Ising triangular-lattice fragment of six spins with a uniform cavity mode

With Pauli matrices X, Y, Z, and no cut-off on the quanta, whose energy is the unit,
H = h + a†a + gV(a + a†), g = 0.2,
h = 0.25(X₁ + X₂ + X₃ + X₄ + X₅ + X₆) − 0.5(Z₁Z₂ + Z₂Z₃ + Z₂Z₆ + Z₃Z₄ + Z₃Z₆ + Z₄Z₅ + Z₄Z₆),
V = X₁ + X₂ + X₃ + X₄ + X₅ + X₆.
Enclose the lowest energy E.

Bounds, which may include a small safety margin, are rounded outwards (lower ones down, upper ones up). Gaps come from the printed numbers.

h has the lowest level −3.705. With |A|² = A†A, dropping |a + gV|² leaves h − 0.04V² ≥ −4.185, where
V² = 6 + 2(X₁X₂ + X₁X₃ + X₁X₄ + X₁X₅ + X₁X₆ + X₂X₃ + X₂X₄ + X₂X₅ + X₂X₆ + X₃X₄ + X₃X₅ + X₃X₆ + X₄X₅ + X₄X₆ + X₅X₆).
The bound ignores the commutators
C = [h, V] = −i(Y₁Z₂ + Z₁Y₂ + Y₂Z₃ + Z₂Y₃ + Y₂Z₆ + Z₂Y₆ + Y₃Z₄ + Z₃Y₄ + Y₃Z₆ + Z₃Y₆ + Y₄Z₅ + Z₄Y₅ + Y₄Z₆ + Z₄Y₆),
D = [V, C] = −4(Y₁Y₂ − Z₁Z₂ + Y₂Y₃ − Z₂Z₃ + Y₂Y₆ − Z₂Z₆ + Y₃Y₄ − Z₃Z₄ + Y₃Y₆ − Z₃Z₆ + Y₄Y₅ − Z₄Z₅ + Y₄Y₆ − Z₄Z₆),
C†C = 14 + 2(X₁X₂ + Y₁Y₃ + Z₁Z₃ + Y₁Y₆ + Z₁Z₆ + X₂X₃ + Y₂Y₃ + Z₂Z₃ + X₂X₆ + Y₂Y₆ + Z₂Z₆ + X₃X₄ + Y₃Y₄ + Z₃Z₄ + Y₃Y₅ + Z₃Z₅ + X₃X₆ + X₄X₅ + X₄X₆ + Y₄Y₆ + Z₄Z₆ + Y₅Y₆ + Z₅Z₆) + 4(Y₂Y₄ + Z₂Z₄ + Y₃Y₆ + Z₃Z₆) + 2(Y₁Z₂Y₃Z₄ + Y₁Z₂Z₃Y₄ + Z₁Y₂Y₃Z₄ + Z₁Y₂Z₃Y₄ + Y₁Z₂Y₃Z₆ + Y₁Z₂Z₃Y₆ + Z₁Y₂Y₃Z₆ + Z₁Y₂Z₃Y₆ + Y₁Z₂Y₄Z₅ + Y₁Z₂Z₄Y₅ + Z₁Y₂Y₄Z₅ + Z₁Y₂Z₄Y₅ + Y₁Z₂Y₄Z₆ + Y₁Z₂Z₄Y₆ + Z₁Y₂Y₄Z₆ + Z₁Y₂Z₄Y₆ + Y₂Z₃Y₄Z₅ + Y₂Z₃Z₄Y₅ + Z₂Y₃Y₄Z₅ + Z₂Y₃Z₄Y₅ + Y₂Y₃Z₄Z₆ + Y₂Z₃Z₄Y₆ + Z₂Y₃Y₄Z₆ + Z₂Z₃Y₄Y₆ + Y₂Y₄Z₅Z₆ + Y₂Z₄Y₅Z₆ + Z₂Y₄Z₅Y₆ + Z₂Z₄Y₅Y₆ + Y₃Y₄Z₅Z₆ + Y₃Z₄Y₅Z₆ + Z₃Y₄Z₅Y₆ + Z₃Z₄Y₅Y₆) + 4(Y₂Z₃Y₄Z₆ + Z₂Y₃Z₄Y₆).

Eigenstates have ⟨[H, Va]⟩ = ⟨(C − V)a − gV²⟩ = 0. Adding cg times this and its adjoint turns the square into |a + g(1 − c)V − gcC|², and leaves h − g²[(1 + c²)V² − c(1 − c)D + c²C†C]. Its lowest level, a lower bound on E for any c, is at least −4.139 at c = 0.05, −4.109 at 0.1, −4.094 at 0.15, −4.094 at 0.2 and −4.110 at 0.25 (near the best of eleven values tried, 20 ms in all). For c = 0.15 the operator is
h − 0.0409V² + 0.0051D − 0.0009C†C.

The adiabatic bound works with the coordinate q = (a + a†)/2 instead. The zero-point energy of an oscillator of frequency κ gives a†a ≥ (1 − κ²)q² − (1 − κ)/2, and what is left can be minimized at each q. The lowest level of h + 0.4qV is concave in q, so it lies above its chords, and its slope is at most 2.4 in size. At q = −1.4, −1.2, …, 1.4 it is at least −3.815, −3.675, −3.575, −3.517, −3.501, −3.527, −3.596, −3.706, −3.857, −4.05, −4.285, −4.563, −4.878, −5.227, −5.602. With κ = 0.3 the worst piece is −3.303 − 1.575q + 0.91q² − 0.35, at q ≈ 0.865, so E ≥ −4.335. A finer and wider grid gives −4.330 at κ = 0.35, and a coherent state at q = 0.7 gives E ≤ −3.928.

Ritz gives −3.895 with 1 quantum, −3.972 with 2, −4.0151 with 4 and −4.0190540 with 8. From below, E ≥ x if every 64×64 pivot Fₙ = h + n − x − (n + 1)g²VFₙ₊₁⁻¹V is positive, where a completed square shows Fₙ ≥ n/2 for large n. With that and Ritz at 18 quanta, E is in [−4.0190582, −4.0190581] (90 ms). Relative to the shift from h's level (≈ 0.314) the gaps are 53% (square), 24% (commutator) and 99% (adiabatic).

uncertified means | h | V² | D | C†C
lowest level at c = 0 | −3.52 | 16.71 | 26.63 | 31.07
at c = 0.15 | −3.49 | 17.36 | 26.03 | 31.18
Ritz state, with ⟨a†a⟩ ≈ 0.48 | −3.43 | 17.16 | 24.78 | 33.33

As g varies, with the lower bounds on the left:
g | square | commutator (c) | adiabatic (κ) | E | coherent state
0.05 | −3.728 | −3.721 (0.2) | −3.798 (0.9) | [−3.718, −3.717] | −3.712
0.1 | −3.797 | −3.772 (0.2) | −3.917 (0.75) | [−3.757, −3.756] | −3.735
0.15 | −3.934 | −3.877 (0.2) | −4.079 (0.6) | [−3.840, −3.839] | −3.789
0.2 | −4.185 | −4.094 (0.15) | −4.330 (0.35) | [−4.020, −4.019] | −3.928
0.3 | −5.364 | −5.273 (0.1) | −5.631 (0.1) | [−5.188, −5.187] | −5.150
0.4 | −7.605 | −7.552 (0.05) | −7.977 (0.05) | [−7.498, −7.497] | −7.485